Bose–Hubbard model on the fishbone chain at filling 1

Each site of the infinite fishbone chain (a backbone of A sites, each with two B sites hanging from it) holds any number of bosons, n = b†b. An A site (1/3 of all) has 2 backbone bonds and 2 side bonds, and a B site has 1 side bond.
H = −Σ_backbone K_ij − ¼ Σ_side K_ij + Σ u_i, with K_ij = b_i†b_j + h.c. and u = 5n(n − 1), to which B sites add −6n.
Bound e, the lowest energy per site at mean density ⟨n⟩ = 1.

Bounds and percentage ranges are rounded outwards (lower ends down, upper ends up). Gaps and other percentages come from the printed numbers.

Anderson's bound writes H as a sum of overlapping cluster Hamiltonians h, each at least its lowest level. A chemical potential handles the density: replacing u by v = u − 0.5n shifts e by −0.5. Each h conserves N = Σ n, so small N can be diagonalized (levels at or near the minimum are rounded down, to certified floors). For the tail of large N, h is bounded by a sum of one-site floors, since ±K_ij ≤ n_i + n_j.
A backbone bond has h = −K₁₂ + 0.4(v₁ + v₂). On |1, 1⟩, |2, 0⟩ (symmetrized) it is [−0.4, −2; −2, 3.6]. For N = 0…2 the lowest levels are 0, −1.2, −1.2285. For whole n the floor is 2n² − 3.2n ≥ 3n − 4.4 on each end, so h ≥ 3N − 8.8, which is at least 0.2 from N = 3 on.
A side bond, from A to B, has h = −¼K₁₂ + 0.1v₁ + v₂. On |0, 2⟩, |1, 1⟩, |2, 0⟩ it is [−3, −¼√2, 0; −¼√2, −6.55, −¼√2; 0, −¼√2, 0.9]. For N = 0…2 the lowest levels are 0, −6.51, −6.6014. For whole n the floor is 0.5n² − 0.8n ≥ 0.7n − 1 on A and 5n² − 11.75n ≥ 0.7n − 7.45 on B, so h ≥ 0.7N − 8.45, which is at least −6.35 from N = 3 on.
So e ≥ 0.5 + 1/3 × (−1.2285) + 2/3 × (−6.6014) ≥ −4.311.

For the star of bonds around an A site, let h be 0.73u − 2.24n at the centre, plus the mean of 0.27u + 0.03n − K over its 2 backbone neighbours, plus the mean of 2u − 4.42n − 0.5K over its 2 side neighbours. For N = 0…7 the lowest levels are 0, −8.231, −16.441, −18.936, −19.216, −19.2158, −18.339, −17.086. For whole n the floor is 3.65n² − 7.39n ≥ 1.8n − 5.54 on the centre, 0.675n² − 1.16n ≥ 1.8n − 3.22 on each of 2 tips and 5n² − 13.46n ≥ 1.8n − 10.52 on each of 2 tips, so h ≥ 1.8N − 33.02, which is at least −18.62 from N = 8 on. The stars add up to H with u replaced by u − 2.21n, so e ≥ 2.21 + 1/3 × (−19.216) ≥ −4.196.

Trial states bound e from above. The best Gutzwiller product of one-site states that was found has probabilities P(0), P(1), … ≈ 0.104, 0.850, 0.046, <0.001, … with |⟨b⟩| = 0.58 on A, and <0.001, 0.971, 0.029, <0.001, … with |⟨b⟩| = 0.25 on B. From its unrounded amplitudes, on-site energy −3.7648 and hopping −0.2768 give e ≤ −4.041. Products of clusters of 2 and 1 sites, holding 1/2 of the backbone bonds, give −4.075. A pair gas starts from n = 1 everywhere, with energy −4. Exciting a bond to the normalized first-order correction to its two sites costs Δ = 10 and 80/17, with matrix element τ = 2 and 0.4287 on backbone and side bonds. Let ψ be the square root of a distribution that excites disjoint bonds with weight y² each, y = 0.18 and 0.079. As ψ ≥ 0 and no off-diagonal element of H is positive, other hops can be dropped, and a bond that is excited with probability w adds at most w(Δ − 2τ/y). The monomer–dimer recursion gives w ≥ 0.02889 and 0.005807. With 1/3 and 2/3 bonds per site that adds at most −0.141, so e ≤ −4.141. Matrix-product states of bond dimension 2, 4, 8 and 12 give −4.102, −4.159, −4.159 and −4.159.

In the table, a cluster's bonds first have equal weights within a class, each with its share of its ends. Then each u, n and bond gets its own weight. The chemical potential is optimized for every entry. Sectors up to the listed N (lower for a row's smaller clusters) are certified one by one, on symmetric states, which hold the lowest level by Perron–Frobenius. A double star is a bond and every bond that touches it. An asterisk means that the tail's floor is reached, so a higher N could do better. Gaps from the reweighted bounds to −4.159 are relative to T = 0.318, the size of the hopping energy in the matrix-product state.
clusters | sites | N ≤ | states in the largest sector | e ≥ (equal) | e ≥ (reweighted) | gap | seconds
bonds | 2, 2 | 24 | 25 | −4.311 | −4.272 | 36% | 0.2
stars | 5 | 9 | 245 | −4.209 | −4.196 | 12% | 0.3
sections 2 sites long | 6 | 11 | 756 | −4.261 | −4.261 | 32% | 0.3
double stars | 8, 5 | 14 | 20726 | −4.200 | −4.177 | 5.7% | 6
sections 3 sites long | 9 | 16 | 78507 | −4.206 | −4.195* | 11% | 48

Once averaged over the lattice's symmetries, a state has the same ⟨n⟩, ⟨u⟩ and ⟨K⟩ throughout each class, and reweighting exploits that. The optimum of the equally weighted double stars has these uncertified averages (leaving out a cluster whose bonds' best weights are nearly 0, where any missing share lies):
part | averages | its best share of the class's u or K
α: 2 A sites of degree 4 | ⟨n⟩ = 0.96, ⟨u⟩ = 0.39 | 0.89
β: 2 A sites of degree 1 | ⟨n⟩ = 1.02, ⟨u⟩ = 0.49 | 0.10
γ: 4 B sites of degree 1 | ⟨n⟩ = 1.01, ⟨u⟩ = −5.94 | 1.00
1 backbone bond α–α | ⟨K⟩ = 0.75 | 0.50
2 backbone bonds α–β | ⟨K⟩ = 1.01 | 0.49
4 side bonds α–γ | ⟨K⟩ = 0.39 | 1.00
After reweighting, ⟨u⟩ = 0.43 on A sites, ⟨u⟩ = −5.93 on B sites, ⟨K⟩ = 0.91 on backbone bonds and ⟨K⟩ = 0.37 on side bonds. Leaving the weights of n, of u or of the bonds unoptimized gives −4.192, −4.189 or −4.189. With all weights free, also making equivalent sites agree on every P(n) up to n = 4 adds nothing visible. Thus −4.177 ≤ e ≤ −4.159, and the Gutzwiller bound is too high by 37% to 43% of T.

With the hopping scaled by s, using reweighted stars:
s | e ≥ | Gutzwiller e ≤ | its largest |⟨b⟩|
1/4 | −4.011 | −4.000 | 0
1/2 | −4.047 | −4.000 | 0
3/4 | −4.108 | −4.000 | 0.17
5/4 | −4.305 | −4.128 | 0.70
3/2 | −4.432 | −4.238 | 0.77
2 | −4.721 | −4.501 | 0.83
As e is concave in s, the true hopping energy at s = 1 is at least (−4.432 + 4.159)/0.5 = −0.546 and at most (−4.159 + 4.047)/0.5 = −0.224.